Which occupied and virtual blocks of T1 and T2 matter: 8 electrons in 7 orbitals of the molecule C[SiH2]Cl with its C–Si bond stretched to 2.15 Å

The molecule CH₅ClSi (SMILES C[SiH2]Cl), with its C–Si bond stretched from 1.90 to 2.15 Å. Bond lengths in Å: Si–Cl 2.02; Si–H8 1.46. We keep 8 electrons in 7 localized RHF/cc-pVDZ orbitals, and freeze the other 34. Filled in the mean field: 1 = σ(Si–Cl), 2 = σ(Si–H8), 3 = σ(C–Si), 4 = p(Cl). Empty: 5 = σ*(Si–Cl), 6 = σ*(C–Si), 7 = σ*(Si–H8).

H = Σ h_pq E_pq + ½ Σ (pq|rs)(E_pq E_rs − δ_qr E_ps), where E_pq = a_p†a_q + b_p†b_q, and a and b annihilate up and down electrons. Our bounds are for this finite model, defined by these rounded integrals, with h_pq = h_qp, (pq|rs) = (qp|rs) = (rs|pq) and all others zero. Repulsion integrals under 10 were replaced by their mean field. All energies are in millihartree.
h11 = −3332, h22 = −2624, h33 = −2464, h44 = −2650, h55 = −2255, h66 = −2027, h77 = −2029, h12 = −75, h13 = −52, h14 = −31, h15 = 59, h16 = −19, h17 = 3, h23 = −70, h24 = −38, h25 = −81, h26 = 59, h27 = −121, h35 = −54, h36 = 197, h37 = −56, h47 = 7, h56 = 101, h57 = −101, h67 = 64
(11|11) = 632, (11|22) = 262, (11|33) = 248, (11|44) = 461, (11|55) = 406, (11|66) = 278, (11|77) = 291, (22|22) = 597, (22|33) = 258, (22|44) = 203, (22|55) = 305, (22|66) = 277, (22|77) = 496, (33|33) = 544, (33|44) = 192, (33|55) = 284, (33|66) = 453, (33|77) = 278, (44|44) = 514, (44|55) = 318, (44|66) = 215, (44|77) = 226, (55|55) = 361, (55|66) = 296, (55|77) = 314, (66|66) = 422, (66|77) = 291, (77|77) = 460
(14|14) = 49, (15|15) = 70, (16|16) = 10, (17|17) = 10, (25|25) = 20, (26|26) = 14, (27|27) = 112, (35|35) = 14, (36|36) = 111, (37|37) = 13, (45|45) = 12, (56|56) = 22, (57|57) = 24, (67|67) = 20
(11|12) = 11, (11|15) = −63, (11|16) = 19, (11|17) = −14, (11|24) = 11, (11|25) = 30, (11|27) = 40, (11|35) = 24, (11|36) = −49, (11|47) = −10, (11|56) = −40, (11|57) = 40, (11|67) = 11, (22|14) = 15, (22|15) = 40, (22|17) = 29, (22|24) = −11, (22|27) = −78, (22|35) = −13, (22|36) = −50, (22|37) = 34, (22|47) = 22, (22|56) = 16, (22|67) = −18, (33|15) = 35, (33|16) = −26, (33|23) = 10, (33|25) = −11, (33|26) = −30, (33|27) = 37, (33|36) = 59, (33|57) = −17, (33|67) = −23, (44|15) = −81, (44|16) = 21, (44|17) = −19, (44|25) = 21, (44|27) = 22, (44|35) = 17, (44|36) = −29, (44|47) = −31, (44|56) = −30, (44|57) = 30, (55|27) = 40, (55|36) = −49, (66|15) = 32, (66|16) = −20, (66|26) = −19, (66|27) = 38, (66|36) = 42, (66|67) = −13, (77|15) = 37, (77|17) = 22, (77|27) = −59, (77|36) = −50, (77|37) = 23, (77|47) = 19
(12|27) = 10, (13|36) = −10, (14|45) = −15, (14|57) = 10, (15|16) = −16, (15|17) = 15, (15|36) = −11, (15|47) = 15, (23|27) = 12, (25|57) = 18, (26|67) = 12, (27|36) = −11, (35|56) = −15, (36|37) = −12, (37|67) = −12

We want the energy E of the lowest singlet to within 0.07, using only some blocks of the three-index conditions. A block takes each factor from one class of the mean field's orbitals: occupied (o), {1,2,3,4}; virtual (v), {5,6,7}. The variational 2-RDM (two-electron reduced density matrix) lower bound, or bootstrap, is a semidefinite program. Its unknowns are the one- and two-body moments (expectation values), and it minimizes ⟨H⟩ under conditions that the true state meets. The moments that it finds, the minimizer, need not be those of any state. They can be taken real, and averaged over spin rotations. We start with the sum rules ⟨N⟩ = 8, ⟨E_pq N⟩ = 8⟨E_pq⟩ and ⟨S²⟩ = 0, and with ⟨O†O⟩ ≥ 0 for every O that removes two electrons (the P condition), adds two (Q) or moves one (G). At each step we try further conditions, shortlist them, and from that list keep the cheapest that meets the target, or else the cheapest that gains at least half as much as the best. A new block can be a matrix of its own, or share one with other blocks, which adds the entries between them. If it joins the last matrix that we kept, we count only the rise in cost.

For orbital 1, say, α1 = a1†a1, β1 = b1†b1, α1′ = 1 − α1, n1 = E11, m1 = 2 − n1, and z1 projects on zero occupation. A configuration lists the number of electrons in each orbital. The upper bound comes from a trial state, here the lowest singlet eigenvector, at −13483.180. Its main configurations, with their weights rounded down, are 2222000 97.5%, 2202020 1.2%, 2022002 0.72%, 0222200 0.19%, 1221101 0.03%, 2202011 0.03%. Numbers are computed in floating point unless they are called proved. Proved bounds are rounded outwards. Unproved energies and gains can be off by 1 in their last digit, as we round them so that they add up. Working uses the printed numbers, an expectation value given without working uses the unrounded moments, and a 0 may be a small number rounded.

Step 1. P, Q and G give −13485.092, which leaves a gap of 1.912. We show a few of the moments, rounded, in units of 10⁻⁴. We mostly pick ones that differ a lot from the trial state's, or that a test below depends on.
moment | meaning | trial state | minimizer
z2 | σ(Si–H8) empty | 77 | 85
m2m3 | holes in σ(Si–H8) times holes in σ(C–Si) | 8 | 117
m2n6 | holes in σ(Si–H8) times electrons in σ*(C–Si) | 11 | 112
m2n7 | holes in σ(Si–H8) times electrons in σ*(Si–H8) | 301 | 332
n6n7 | electrons in σ*(C–Si) times electrons in σ*(Si–H8) | 9 | 107
E72² | a pair from σ(Si–H8) to σ*(Si–H8) | −1714 | −1764
E75² | a pair from σ*(Si–Cl) to σ*(Si–H8) | 28 | 48
Against the trial state, the minimizer changes the terms of H that move no electrons by +2.94. Among the others, it saves most on moving a pair from σ(Si–H8) to σ*(Si–H8) (−0.56), then a pair from σ(Si–Cl) to σ*(Si–Cl) (−0.46), then two electrons from σ(Si–Cl) and p(Cl) to σ*(Si–Cl) and σ*(Si–H8) (−0.38).
With K = n5 + n6 + n7 electrons excited, ⟨K(K − 1)⟩/⟨K⟩ would be 1 for double excitations alone. It is 1.02 in the trial state and 2.00 in the minimizer, whose excitations come in larger bunches.

To find the numbered tests, we scan thousands of simple three-index inequalities at the minimizer, and pick a few that it breaks, favouring short ones with a large estimated gain.

Erdahl's T2 condition is ⟨O†O + OO†⟩ ≥ 0 for any sum O of products of a creator followed by two annihilators. The three-body terms cancel.
(1) This tests the amplitude for moving two electrons from σ(Si–H8) and σ*(C–Si) to σ(C–Si) and σ*(Si–H8) with the T2 operators u = b2†a2a3, v = b6†a2a7 and w = b7†a2a6, writing (u,v) for ⟨u†v + vu†⟩.
(u,u) = ⟨α2β2′α3 + α2′β2α3′⟩ = ⟨β2′ − α2′β2′ + α2′α3′ − β2′α3′⟩ = 86 − 85 + 29 − 29 = 1
(v,v) = ⟨α2β6′α7 + α2′β6α7′⟩ = ⟨α7 + α2′β6 − α2′α7 − β6α7⟩ = 86 + 28 − 83 − 27 = 4
(w,w) = ⟨α2α6β7′ + α2′α6′β7⟩ = ⟨α6 − α2′α6 + α2′β7 − α6β7⟩ = 141 − 28 + 83 − 27 = 169
(u,v) = ⟨−a7†b2†b6a3⟩ = 0
(u,w) = ⟨−a3†b7†b2a6⟩ = 28
(v,w) = ⟨−a7†b7†b6a6⟩ = −31
For O = 4u − 3v − w, (O,O) = 16(1) + 9(4) + 169 − 24(0) − 8(28) + 6(−31) = −189, which is impossible. The trial state gives 96.

T1 is like T2, but for products of three annihilators.
(2) This tests the amplitude for moving a pair from σ*(Si–Cl) to σ*(Si–H8) with the T1 operators u = a2a7b7, v = a2a5b5 and w = a2a6b6.
(u,u) = ⟨α2α7β7 + α2′α7′β7′⟩ = ⟨α2′ − α2′α7 − α2′β7 + α7β7⟩ = 86 − 83 − 83 + 83 = 3
(v,v) = ⟨α2α5β5 + α2′α5′β5′⟩ = ⟨α2′ − α2′α5 − α2′β5 + α5β5⟩ = 86 − 23 − 23 + 34 = 74
(w,w) = ⟨α2α6β6 + α2′α6′β6′⟩ = ⟨α2′ − α2′α6 − α2′β6 + α6β6⟩ = 86 − 28 − 28 + 136 = 166
(u,v) = ⟨a7†b7†b5a5⟩ = 24
(u,w) = ⟨a7†b7†b6a6⟩ = 31
(v,w) = ⟨a6†b6†b5a5⟩ = 27
For O = 9u − 2v − w, (O,O) = 81(3) + 4(74) + 166 − 36(24) − 18(31) + 4(27) = −609, which is impossible. The trial state gives 205.

A condition's cost is its number of Lagrange multipliers: one for an equation or inequality, and r(r + 1)/2 for each spin block with r rows, which makes 3724 for P, Q and G. Its least eigenvalue is that of its matrix at the current minimizer, in the moments' units, with a row for each distinct product of operators. Its gain is the rise in the bound when we add it and solve again.
condition | cost | least eigenvalue | gain
T1 on ooo | 220 | 9796 | 0.000
T1 on oov | 1347 | −18 | 0.476
T1 on ovv | 744 | −14 | 0.476
T1 on vvv | 37 | 9790 | 0.000
T2 on o†oo | 2380 | −0.90 | 0.001
T2 on o†ov | 5832 | −15 | 0.403
T2 on o†vv | 744 | 9785 | 0.000
T2 on v†oo | 1347 | 9789 | 0.000
T2 on v†ov | 3294 | −17 | 0.567
T2 on v†vv | 423 | −11 | 0.057
We keep T1 on ovv, and the gap falls to 1.436.

Step 2.
moment | meaning | trial state | minimizer
z2 | σ(Si–H8) empty | 77 | 82
m2m3 | holes in σ(Si–H8) times holes in σ(C–Si) | 8 | 122
m3n7 | holes in σ(C–Si) times electrons in σ*(Si–H8) | 15 | 127
n6n7 | electrons in σ*(C–Si) times electrons in σ*(Si–H8) | 9 | 125
E51E74 | electrons from σ(Si–Cl) to σ*(Si–Cl) and from p(Cl) to σ*(Si–H8) | −380 | −535
⟨K(K − 1)⟩/⟨K⟩ is 2.05, against 1.02 in the trial state.

(3) This tests the amplitude for moving an electron from σ(Si–H8) to σ*(Si–Cl) with the T1 operators u = a2a3a7, v = a2a3a5 and w = a3a5a7.
(u,u) = ⟨α2α3α7 + α2′α3′α7′⟩ = ⟨α7 + α2′α3′ − α2′α7 − α3′α7⟩ = 85 + 30 − 81 − 32 = 2
(v,v) = ⟨α2α3α5 + α2′α3′α5′⟩ = ⟨α5 + α2′α3′ − α2′α5 − α3′α5⟩ = 40 + 30 − 22 − 23 = 25
(w,w) = ⟨α3α5α7 + α3′α5′α7′⟩ = ⟨α3′ − α3′α5 − α3′α7 + α5α7⟩ = 139 − 23 − 32 + 20 = 104
(u,v) = ⟨a7†a5 − a7†a5α2′ − a7†a5α3′⟩ = 4 − 0 − (−5) = 9
(u,w) = ⟨a5†a2α3′ − a5†a2α7⟩ = −24 − (−1) = −23
(v,w) = ⟨−a7†a2α3′ + a7†a2α5⟩ = −2 + 1 = −1
For O = 7u − 2v + w, (O,O) = 49(2) + 4(25) + 104 − 28(9) + 14(−23) − 4(−1) = −268, which is impossible. The trial state gives 233.

(4) This tests the amplitude for moving an electron from σ(Si–H8) to σ*(Si–Cl) with the T2 operators u = b2†a2a3, v = b2†a3a5 and w = b7†a2a6.
(u,u) = ⟨α2β2′α3 + α2′β2α3′⟩ = ⟨β2′ − α2′β2′ + α2′α3′ − β2′α3′⟩ = 85 − 82 + 30 − 31 = 2
(v,v) = ⟨β2′α3α5 + β2α3′α5′⟩ = ⟨α3′ − β2′α3′ + β2′α5 − α3′α5⟩ = 139 − 31 + 21 − 23 = 106
(w,w) = ⟨α2α6β7′ + α2′α6′β7⟩ = ⟨α6 − α2′α6 + α2′β7 − α6β7⟩ = 141 − 32 + 80 − 32 = 157
(u,v) = ⟨−a5†a2β2′ + a5†a2α3′⟩ = −(−1) + (−24) = −23
(u,w) = ⟨−a3†b7†b2a6⟩ = 19
(v,w) = 0
For O = 7u + v − w, (O,O) = 49(2) + 106 + 157 + 14(−23) − 14(19) − 2(0) = −227, which is impossible. The trial state gives 196.

From here on we list a block on its own only if its least eigenvalue is negative, and among the six lowest for single blocks. We try only a few shared matrices: up to five that add a block to the last matrix that we kept and, from step 3, up to two that pair new blocks of the other type, T1 or T2. Where there are more to choose from, we compare their least eigenvalues, and favour low ones. We solve with 12 conditions, and list 8.
condition | cost | least eigenvalue | gain
T1 on oov | 1347 | −5.5 | 0.163
T2 on o†oo | 2380 | −0.67 | 0.001
T2 on o†ov | 5832 | −3.5 | 0.075
T2 on v†ov | 3294 | −4.9 | 0.138
T2 on v†vv | 423 | −4.9 | 0.022
T1 on ovv and ooo in one matrix | 988 | −9.2 | 0.418
T1 on ovv and oov in one matrix | 3291 | −18 | 0.683
T1 on ovv and vvv in one matrix | 337 | −0.82 | 0.020
We keep T1 on ovv and ooo in one matrix, and the gap falls to 1.018.

Step 3. The unit is now 10⁻⁵.
moment | meaning | trial state | minimizer
m2m3 | holes in σ(Si–H8) times holes in σ(C–Si) | 75 | 811
m2n6 | holes in σ(Si–H8) times electrons in σ*(C–Si) | 112 | 824
m3n6 | holes in σ(C–Si) times electrons in σ*(C–Si) | 5104 | 5305
E72² | a pair from σ(Si–H8) to σ*(Si–H8) | −17144 | −17499
E73m2 | an electron from σ(C–Si) to σ*(Si–H8), times holes in σ(Si–H8) | 10 | 155
⟨K(K − 1)⟩/⟨K⟩ is 1.63, against 1.02 in the trial state.

(5) This tests the amplitude for moving an electron from σ(C–Si) to σ*(Si–H8) with the T1 operators u = a2a3b6, v = a2b6a7 and w = a3a6b6.
(u,u) = ⟨α2α3β6 + α2′α3′β6′⟩ = ⟨β6 + α2′α3′ − α2′β6 − α3′β6⟩ = 1383 + 191 − 206 − 1316 = 52
(v,v) = ⟨α2β6α7 + α2′β6′α7′⟩ = ⟨α2′ − α2′β6 − α2′α7 + β6α7⟩ = 859 − 206 − 807 + 193 = 39
(w,w) = ⟨α3α6β6 + α3′α6′β6′⟩ = ⟨α3′ − α3′α6 − α3′β6 + α6β6⟩ = 1378 − 1336 − 1316 + 1327 = 53
(u,v) = ⟨a7†a3α2′ − a7†a3β6⟩ = 30 − (−34) = 64
(u,w) = ⟨a6†a2α3′ − a6†a2β6⟩ = −33 − 22 = −55
(v,w) = ⟨−a2†a7†a6a3⟩ = 14
For O = u − v + w, (O,O) = 52 + 39 + 53 − 2(64) + 2(−55) − 2(14) = −122, which is impossible. The trial state gives 75.

(6) This tests the amplitude for moving an electron from σ(C–Si) to σ*(Si–H8) with the T2 operators u = b3†a2a3, v = b3†a2a7 and w = b7†a2a7.
(u,u) = ⟨α2α3β3′ + α2′α3′β3⟩ = ⟨β3′ + α2′α3′ − α2′β3′ − α3′β3′⟩ = 1378 + 191 − 214 − 1330 = 25
(v,v) = ⟨α2β3′α7 + α2′β3α7′⟩ = ⟨α2′ − α2′β3′ − α2′α7 + β3′α7⟩ = 859 − 214 − 807 + 204 = 42
(w,w) = ⟨α2α7β7′ + α2′α7′β7⟩ = ⟨α7 − α2′α7 + α2′β7 − α7β7⟩ = 851 − 807 + 799 − 808 = 35
(u,v) = ⟨−a7†a3α2′ + a7†a3β3′⟩ = −30 + (−25) = −55
(u,w) = ⟨−a3†b7†b3a7⟩ = 2
(v,w) = ⟨b7†b3α2′ − b7†b3α7⟩ = 48 − (−6) = 54
For O = u + v − w, (O,O) = 25 + 42 + 35 + 2(−55) − 2(2) − 2(54) = −120, which is impossible. The trial state gives 116.

We solve with 12 conditions, and list 9.
condition | cost | least eigenvalue | gain
T1 on oov | 1347 | −25 | 0.042
T2 on o†oo | 2380 | −21 | 0.004
T2 on o†ov | 5832 | −33 | 0.042
T2 on v†ov | 3294 | −24 | 0.027
T2 on v†vv | 423 | −8.8 | 0.002
T1 on ovv, ooo and oov in one matrix | 4323 | −132 | 0.545
T1 on ovv, ooo and vvv in one matrix | 501 | −9.5 | 0.032
T2 on v†ov and v†vv in one matrix | 5985 | −109 | 0.185
T2 on o†ov and v†ov in one matrix | 17766 | −90 | 0.397
We keep T1 on ovv, ooo and oov in one matrix, and the gap falls to 0.473.

Step 4. The unit is now 10⁻⁴.
moment | meaning | trial state | minimizer
m2m3 | holes in σ(Si–H8) times holes in σ(C–Si) | 8 | 47
m2n6 | holes in σ(Si–H8) times electrons in σ*(C–Si) | 11 | 47
m3n7 | holes in σ(C–Si) times electrons in σ*(Si–H8) | 15 | 48
E63² | a pair from σ(C–Si) to σ*(C–Si) | −2213 | −2229
E51E74 | electrons from σ(Si–Cl) to σ*(Si–Cl) and from p(Cl) to σ*(Si–H8) | −380 | −434
Against the trial state, the minimizer changes the terms of H that move no electrons by +0.91. Among the others, it saves most on moving a pair from σ(C–Si) to σ*(C–Si) (−0.18), then two electrons from σ(Si–Cl) and p(Cl) to σ*(Si–Cl) and σ*(Si–H8) (−0.16), then a pair from σ(Si–H8) to σ*(Si–H8) (−0.15).
⟨K(K − 1)⟩/⟨K⟩ is 1.33, against 1.02 in the trial state.

We solve with 10 conditions, and list 5.
condition | cost | least eigenvalue | gain
T2 on o†ov | 5832 | −0.68 | 0.005
T2 on v†ov | 3294 | −0.68 | 0.003
T1 on ovv, ooo, oov and vvv in one matrix | 903 | −1.2 | 0.049
T2 on o†ov and v†oo in one matrix | 12651 | −2.3 | 0.059
T2 on o†ov and v†ov in one matrix | 17766 | −2.0 | 0.057
We keep T1 on ovv, ooo, oov and vvv in one matrix, and the gap falls to 0.424.

Step 5. The unit is now 10⁻⁵.
moment | meaning | trial state | minimizer
z2 | σ(Si–H8) empty | 767 | 782
m2m3 | holes in σ(Si–H8) times holes in σ(C–Si) | 75 | 387
m2n6 | holes in σ(Si–H8) times electrons in σ*(C–Si) | 112 | 412
E52m3 | an electron from σ(Si–H8) to σ*(Si–Cl), times holes in σ(C–Si) | −67 | −575
E51E74 | electrons from σ(Si–Cl) to σ*(Si–Cl) and from p(Cl) to σ*(Si–H8) | −3803 | −4355
⟨K(K − 1)⟩/⟨K⟩ is 1.28, against 1.02 in the trial state.

(7) This tests the amplitude for moving two electrons from σ(Si–H8) and σ*(C–Si) to σ(C–Si) and σ*(Si–H8) with the T2 operators u = b2†a2a3, v = b2†a3a5 and w = b7†a2a6.
(u,u) = ⟨α2β2′α3 + α2′β2α3′⟩ = ⟨β2′ − α2′β2′ + α2′α3′ − β2′α3′⟩ = 809 − 782 + 91 − 102 = 16
(v,v) = ⟨β2′α3α5 + β2α3′α5′⟩ = ⟨α3′ − β2′α3′ + β2′α5 − α3′α5⟩ = 1342 − 102 + 69 − 74 = 1235
(w,w) = ⟨α2α6β7′ + α2′α6′β7⟩ = ⟨α6 − α2′α6 + α2′β7 − α6β7⟩ = 1342 − 103 + 760 − 89 = 1910
(u,v) = ⟨−a5†a2β2′ + a5†a2α3′⟩ = −(−4) + (−144) = −140
(u,w) = ⟨−a3†b7†b2a6⟩ = 142
(v,w) = 0
For O = 11u + v − w, (O,O) = 121(16) + 1235 + 1910 + 22(−140) − 22(142) − 2(0) = −1123, which is impossible. The trial state gives 1876.

We solve with 8 conditions, and list 4.
condition | cost | least eigenvalue | gain
T2 on o†ov | 5832 | −7.8 | 0.007
T2 on v†ov | 3294 | −3.3 | 0.000
T2 on o†ov and v†ov in one matrix | 17766 | −19 | 0.048
T2 on o†ov and v†oo in one matrix | 12651 | −15 | 0.049
We keep T2 on o†ov and v†oo in one matrix, and the gap falls to 0.375.

Step 6. The unit is now 10⁻⁴.
moment | meaning | trial state | minimizer
m2m3 | holes in σ(Si–H8) times holes in σ(C–Si) | 8 | 29
m2n6 | holes in σ(Si–H8) times electrons in σ*(C–Si) | 11 | 30
m3n5 | holes in σ(C–Si) times electrons in σ*(Si–Cl) | 7 | 25
E63² | a pair from σ(C–Si) to σ*(C–Si) | −2213 | −2227
E72² | a pair from σ(Si–H8) to σ*(Si–H8) | −1714 | −1726
⟨K(K − 1)⟩/⟨K⟩ is 1.19, against 1.02 in the trial state.

We solve with 8 conditions, and list 4.
condition | cost | least eigenvalue | gain
T2 on o†ov, v†oo and o†oo in one matrix | 13180 | −1.8 | 0.061
T2 on o†ov, v†oo and o†vv in one matrix | 6720 | −0.51 | 0.024
T2 on o†ov, v†oo and v†ov in one matrix | 16038 | −2.8 | 0.082
T2 on o†ov, v†oo and v†vv in one matrix | 4905 | −3.4 | 0.120
We keep T2 on o†ov, v†oo and v†vv in one matrix, and the gap falls to 0.255.

Step 7.
moment | meaning | trial state | minimizer
m2n5 | holes in σ(Si–H8) times electrons in σ*(Si–Cl) | 8 | 15
m3n5 | holes in σ(C–Si) times electrons in σ*(Si–Cl) | 7 | 14
n5n6 | electrons in σ*(Si–Cl) times electrons in σ*(C–Si) | 6 | 13
E52 | an electron from σ(Si–H8) to σ*(Si–Cl) | 34 | 44
E63² | a pair from σ(C–Si) to σ*(C–Si) | −2213 | −2224
Against the trial state, the minimizer changes the terms of H that move no electrons by +0.663. Among the others, it saves most on moving a pair from σ(C–Si) to σ*(C–Si) (−0.118), then an electron from σ(Si–H8) to σ*(Si–Cl) (−0.085), then a pair from σ(Si–H8) to σ*(Si–H8) (−0.083).

We solve with 6 conditions, and list 3.
condition | cost | least eigenvalue | gain
T2 on o†ov, v†oo, v†vv and o†oo in one matrix | 15124 | −0.83 | 0.088
T2 on o†ov, v†oo, v†vv and o†vv in one matrix | 7800 | −0.35 | 0.020
T2 on o†ov, v†oo, v†vv and v†ov in one matrix | 18306 | −3.1 | 0.123
We keep T2 on o†ov, v†oo, v†vv and o†oo in one matrix, and the gap falls to 0.167.

We stop here, at our limit of seven steps.

T2′ extends T2 by letting each of its two squares add its own single annihilators, on any of the same orbitals, to O.
These seven additions cost 39638, and fall short of the target. Leaving out each matrix in turn would lose 0.102 and 0.257. For comparison, P, Q and G would leave 0.424 with all of T1 at a cost of 6958, or 0.014 with all of T2′ at a cost of 74781.

For the conditions that we kept, the Lagrange multipliers write H as a constant plus terms with nonnegative expectation values (a sum-of-squares certificate, too long to print). Rounding them and the trial state, checking in exact arithmetic and rounding the result outwards proves −13483.348 ≤ E ≤ −13483.180.
Evaluating the certificate in the trial state shows where the remaining gap is, rounded so as to add up: 0.005 in P, 0.020 in Q, 0.027 in G, 0.039 in T1 on ovv, ooo, oov and vvv in one matrix and 0.076 in T2 on o†ov, v†oo, v†vv and o†oo in one matrix.